Energy bounds for the spin-½ transverse-field Ising chain with bonds from the substitution A → AB, B → AAAA

An infinite chain has spins Sₙ of length ½ (ħ = 1). A bond of type A adds −0.5 SˣₙSˣₙ₊₁ to H, and one of type B adds −SˣₙSˣₙ₊₁. Each site adds −0.25 Sᶻₙ. The letters are those of the infinite word that A → AB, B → AAAA generates. Bound the ground-state energy per site, e.

Bounds are rounded outwards (lower ones down, upper ones up). Gaps come from the printed bounds.

The word begins ABAAAAABABABABABAAAAABAA. The letter counts transform by [[1, 4], [1, 0]], with leading eigenvalue (1 + √17)/2, so A and B have frequencies (7 − √17)/4 and (−3 + √17)/4. Counting longer words in the substituted ones gives theirs likewise. Share each term equally among the windows of three spins that hold it. H is the sum of the windows' operators, so e is at least the mean of their lowest levels.

bonds | frequency | operator | lowest level
AA | (5 − √17)/2 | −0.25 Sˣ₁Sˣ₂ − 0.25 Sˣ₂Sˣ₃ − (1/12) Sᶻ₁ − (1/12) Sᶻ₂ − (1/12) Sᶻ₃ | −0.1698
AB | (−3 + √17)/4 | −0.25 Sˣ₁Sˣ₂ − 0.5 Sˣ₂Sˣ₃ − (1/12) Sᶻ₁ − (1/12) Sᶻ₂ − (1/12) Sᶻ₃ | −0.2192
BA | (−3 + √17)/4 | −0.5 Sˣ₁Sˣ₂ − 0.25 Sˣ₂Sˣ₃ − (1/12) Sᶻ₁ − (1/12) Sᶻ₂ − (1/12) Sᶻ₃ | −0.2192

So e ≥ −0.1976.

On four spins equal shares give −0.1944. Shares may depend on the word, if they still add up along the chain. These optimized and rounded ones do better:

bonds | frequency | operator | lowest level
AAA | (15 − 3√17)/8 | −0.12 Sˣ₁Sˣ₂ − 0.26 Sˣ₂Sˣ₃ − 0.12 Sˣ₃Sˣ₄ − 0.02 Sᶻ₁ − 0.1 Sᶻ₂ − 0.12 Sᶻ₃ − 0.01 Sᶻ₄ | −0.1635
AAB | (5 − √17)/8 | −0.12 Sˣ₁Sˣ₂ − 0.36 Sˣ₂Sˣ₃ − 0.46 Sˣ₃Sˣ₄ − 0.02 Sᶻ₁ − 0.12 Sᶻ₂ − 0.16 Sᶻ₃ − 0.07 Sᶻ₄ | −0.2795
ABA | (−3 + √17)/4 | −0.02 Sˣ₁Sˣ₂ − 0.08 Sˣ₂Sˣ₃ − 0.02 Sˣ₃Sˣ₄ − 0.02 Sᶻ₂ − 0.02 Sᶻ₃ − 0.01 Sᶻ₄ | −0.0369
BAA | (5 − √17)/8 | −0.46 Sˣ₁Sˣ₂ − 0.36 Sˣ₂Sˣ₃ − 0.12 Sˣ₃Sˣ₄ − 0.06 Sᶻ₁ − 0.14 Sᶻ₂ − 0.12 Sᶻ₃ − 0.01 Sᶻ₄ | −0.2697
BAB | (−11 + 3√17)/8 | −0.46 Sˣ₁Sˣ₂ − 0.46 Sˣ₂Sˣ₃ − 0.46 Sˣ₃Sˣ₄ − 0.06 Sᶻ₁ − 0.16 Sᶻ₂ − 0.16 Sᶻ₃ − 0.07 Sᶻ₄ | −0.3874

So e ≥ −0.1907.

From above, cut the chain into blocks in symmetrized ground states, so that cut bonds average to zero. For example, open blocks have ground energies −0.280 for A, −0.354 for B, −0.595 for AAA, −0.675 for AAB, −0.679 for ABA and −0.757 for BAB. Optimized cuts give e ≤ −0.160 for blocks of up to 2 spins, −0.171 for 4, −0.175 for 6, −0.1781 for 8, −0.1797 for 10, −0.1808 for 12 and −0.1821 for 14. With up to six, the main blocks are AABAA (28% of the spins), BABAB (26%) and AAAAB (16%). After 7 substitutions A and B become blocks of 622 and 984 spins that tile the chain with the frequencies of A and B. On them, matrix-product states of bond dimension 16 have energies of at most −116.71 and −182.18, so the mean energy over the mean length gives e ≤ −0.1866.

In the optimized lower bounds below, each window may pass to the next any operator on their common spins, which can beat the shares printed above. A gap is the distance to −0.1866, as a fraction of |e| ≈ 0.1866.

spins | words | equal shares | gap | optimized | gap | time
3 | 3 | −0.1976 | 5.9% | −0.1938 | 3.9% | 0.1 s
4 | 5 | −0.1944 | 4.2% | −0.19031 | 2.0% | 0.3 s
5 | 7 | −0.1927 | 3.3% | −0.1888 | 1.2% | 0.5 s
6 | 10 | −0.1916 | 2.7% | −0.1881 | 0.80% | 4 s

Hence −0.1881 ≤ e ≤ −0.1866. The lower bound comes from the optimized windows of six spins in this table, by a separate certificate that is not printed.